Three qubits on a triangle with antisymmetric exchange, and one mode with bond coupling

With Pauli matrices X, Y, Z and an untruncated oscillator a, in units of a's quantum,
H = Z₁ + Z₂ + Z₃ − 0.5(X₁Z₂ − Z₁X₂ − X₁Z₃ + Z₁X₃ + X₂Z₃ − Z₂X₃) + a†a + 0.3(X₁Z₂ − Z₁X₂ − X₂Z₃ + Z₂X₃)(a + a†).
Bound the ground energy E from below, by sums of squares and by constraints on the ground state's moments.

Bounds are rounded outwards (lower ones down, upper ones up). Gaps and percentages come from the printed numbers, unless stated otherwise.

H is real. A Ritz state with up to 10 quanta gives E ≤ −3.2700646, which is S ≈ 0.270 below the uncoupled level at −3.000. Dropping the square A†A with A = 0.3(X₁Z₂ − Z₁X₂ − X₂Z₃ + Z₂X₃) + a leaves −0.36 + Z₁ + Z₂ + Z₃ − 0.5(X₁Z₂ − Z₁X₂ − X₁Z₃ + Z₁X₃ + X₂Z₃ − Z₂X₃) + 0.18(Y₁Y₂ − X₁X₃ − Z₁Z₃ + Y₂Y₃), so E ≥ −3.5622, a gap of 1.1 S.

Any other squares A†A may be dropped too, if what remains acts on the qubits alone. Letting A combine a, a† and qubit operators of the same symmetry gives −3.2988, closing 90% of that gap. Further terms in A, the best pair first, with the runners-up in brackets:
Z₁Z₂Z₃a and Z₁Z₂Z₃a†: −3.2745, 98% closed (in their place, the pair with Z₁Z₂a would reach about −3.2749 and that with Z₂Z₃a −3.2749).

Pruned and rounded, such a certificate is H = R + Σ Qᵢⱼvᵢ†vⱼ, with Q positive semidefinite and given by its lower triangle:
v = (X₁Z₂, iY₁Z₂, Z₁X₂, X₂Z₃, iY₂Z₃, Z₂X₃, iZ₂Y₃, a, a†),
Q = [0.106; −0.064, 0.059; −0.09, 0.041, 0.092; −0.11, 0.075, 0.09, 0.122; 0.092, −0.082, −0.06, −0.108, 0.119; 0.103, −0.063, −0.09, −0.109, 0.091, 0.105; −0.063, 0.056, 0.041, 0.074, −0.08, −0.062, 0.057; 0.238, −0.069, −0.272, −0.222, 0.1, 0.24, −0.068, 0.904; 0.062, −0.069, −0.028, −0.078, 0.1, 0.06, −0.068, 0, 0.096].
Expanding reproduces H's terms with oscillators, here up to adjoints:
X₁Z₂a: 0.238 + 0.062 = 0.3
Z₁X₂a: −0.272 − 0.028 = −0.3
X₂Z₃a: −0.222 − 0.078 = −0.3
Z₂X₃a: 0.24 + 0.06 = 0.3
a†a: 0.904 + 0.096 = 1
iY₁Z₂a: 0.069 − 0.069 = 0
iY₂Z₃a: −0.1 + 0.1 = 0
iZ₂Y₃a: 0.068 − 0.068 = 0
What remains is R = −0.756 + 0.872Z₁ + 0.784Z₂ + 0.876Z₃ − 0.5(X₁Z₂ − Z₁X₂ − X₁Z₃ + Z₁X₃ + X₂Z₃ − Z₂X₃) + 0.18(Y₁Y₂ − Z₁Z₃) − 0.206X₁X₃ − 0.112Y₁Y₃ + 0.16X₂X₃ + 0.218Y₂Y₃ − 0.184X₁X₂Z₃ − 0.15Y₁Y₂Z₃ − 0.082Z₁Y₂Y₃ − 0.12Z₁Z₂Z₃, whose lowest eigenvalue gives E ≥ −3.363. This short version closes 68% of the first gap.

Allowing every A that is linear in the oscillator is the same as minimizing ⟨H⟩ over moments of degree 2 with all ⟨A†A⟩ ≥ 0, and gives −3.270082. An eigenstate also has ⟨[H, O]⟩ = 0, which that optimum violates. Of the most violated cases, these four gain most, with shares from unrounded bounds:
[H, X₂a] = 0.3(Z₁ + Z₃) + 0.3i(X₁Y₂ + Y₂X₃) − X₂a + 2iY₂a − i(X₁Y₂a − Y₂X₃a) + 0.6i(X₁Y₂a² + X₁Y₂a†a + Y₂X₃a² + Y₂X₃a†a) has the mean 0.0018. Imposed alone, it closes 4.8% of what is left.
[H, X₁Z₃a] = 0.3(X₁X₂ − Z₂Z₃) − 0.3i(X₁Z₂Y₃ + Y₁X₂Z₃) − X₁Z₃a + 2iY₁Z₃a − i(X₁Z₂Y₃a − Y₁X₂Z₃a) − 0.6i(X₁Z₂Y₃a² + X₁Z₂Y₃a†a + Y₁X₂Z₃a² + Y₁X₂Z₃a†a) has the mean 0.0019. Imposed alone, it closes 4.4% of what is left.
[H, Z₁X₃a] = −0.3(Z₁Z₂ − X₂X₃) − 0.3i(Y₁Z₂X₃ + Z₁X₂Y₃) − Z₁X₃a + 2iZ₁Y₃a + i(Y₁Z₂X₃a − Z₁X₂Y₃a) − 0.6i(Y₁Z₂X₃a² + Y₁Z₂X₃a†a + Z₁X₂Y₃a² + Z₁X₂Y₃a†a) has the mean 0.0019. Imposed alone, it closes 4.4% of what is left.
[H, Y₁X₂Y₃a] = 0.3i(X₁Y₃ + Y₁X₃) + 0.3(Y₁Y₂Z₃ + Z₁Y₂Y₃) − i(X₁Y₃a − Y₁X₃a) − 2i(X₁X₂Y₃a + Y₁X₂X₃a − Y₁Y₂Y₃a) − Y₁X₂Y₃a + 0.6i(X₁Y₃a² + X₁Y₃a†a + Y₁X₃a² + Y₁X₃a†a) has the mean 0.0021. Imposed alone, it closes 3.5% of what is left.
A ground state has ⟨O†[H, O]⟩ ≥ 0 as well, since O cannot lower its energy. One case limits the fourth moment:
O = a²: ⟨0.6(X₁Z₂a†²a − Z₁X₂a†²a − X₂Z₃a†²a + Z₂X₃a†²a) + 2a†²a²⟩ ≤ 0.

In the table O runs over the products whose commutator fits the degree, and ⟨Oᵢ†[H, Oⱼ]⟩ is a positive matrix. A row keeps the bound from a subset of its constraints if that came out higher.
constraints | moments | lower bound | gap/S | time
degree 2: squares | 199 | −3.270082 | 6.4e-5 | 50 ms
and [H, O] | 199 | −3.2700676 | 1.1e-5 | 80 ms
and O†[H, O] | 199 | −3.2700676* | 1.1e-5 | 0.5 s
degree 4: squares alone | 491 | −3.270082 | 6.4e-5 | 0.5 s
and O†[H, O] for O = a² | 491 | −3.270075 | 3.9e-5 | 0.5 s
and [H, O] | 491 | −3.2700662 | 5.9e-6 | 0.8 s
and O†[H, O] | 491 | −3.2700662* | 5.9e-6 | 20 s
*Proved, but the solver was too inaccurate to tell whether these constraints give more.
Squares of degree 4 alone gain nothing, as their quartic terms cannot cancel. The solver's residuals are bounded with the ground state's ‖aᵏψ‖ ≤ 1.2ᵏ, which follows from taking those powers for O. Maximizing ⟨H⟩ under the last row's constraints gives E ≤ −3.269999 with no trial state.

With ⟨H⟩ held below the Ritz bound, the sixth row encloses these moments of the equal mixture of ground states:
moment | first row's optimum (uncertified) | proved
⟨Z₁⟩ | −0.945 | [−0.9452, −0.9451]
⟨Z₂⟩ | −0.816 | [−0.8162, −0.8161]
⟨Z₃⟩ | −0.945 | [−0.9452, −0.9451]
⟨X₁Z₂⟩ | 0.044 | [0.0437, 0.0439]
⟨Z₁X₂⟩ | −0.044 | [−0.0439, −0.0437]
⟨X₁Z₃⟩ | −0.044 | [−0.0439, −0.0437]
⟨Z₁X₃⟩ | 0.044 | [0.0437, 0.0439]
⟨X₂Z₃⟩ | 0.044 | [0.0437, 0.0439]
⟨Z₂X₃⟩ | −0.044 | [−0.0439, −0.0437]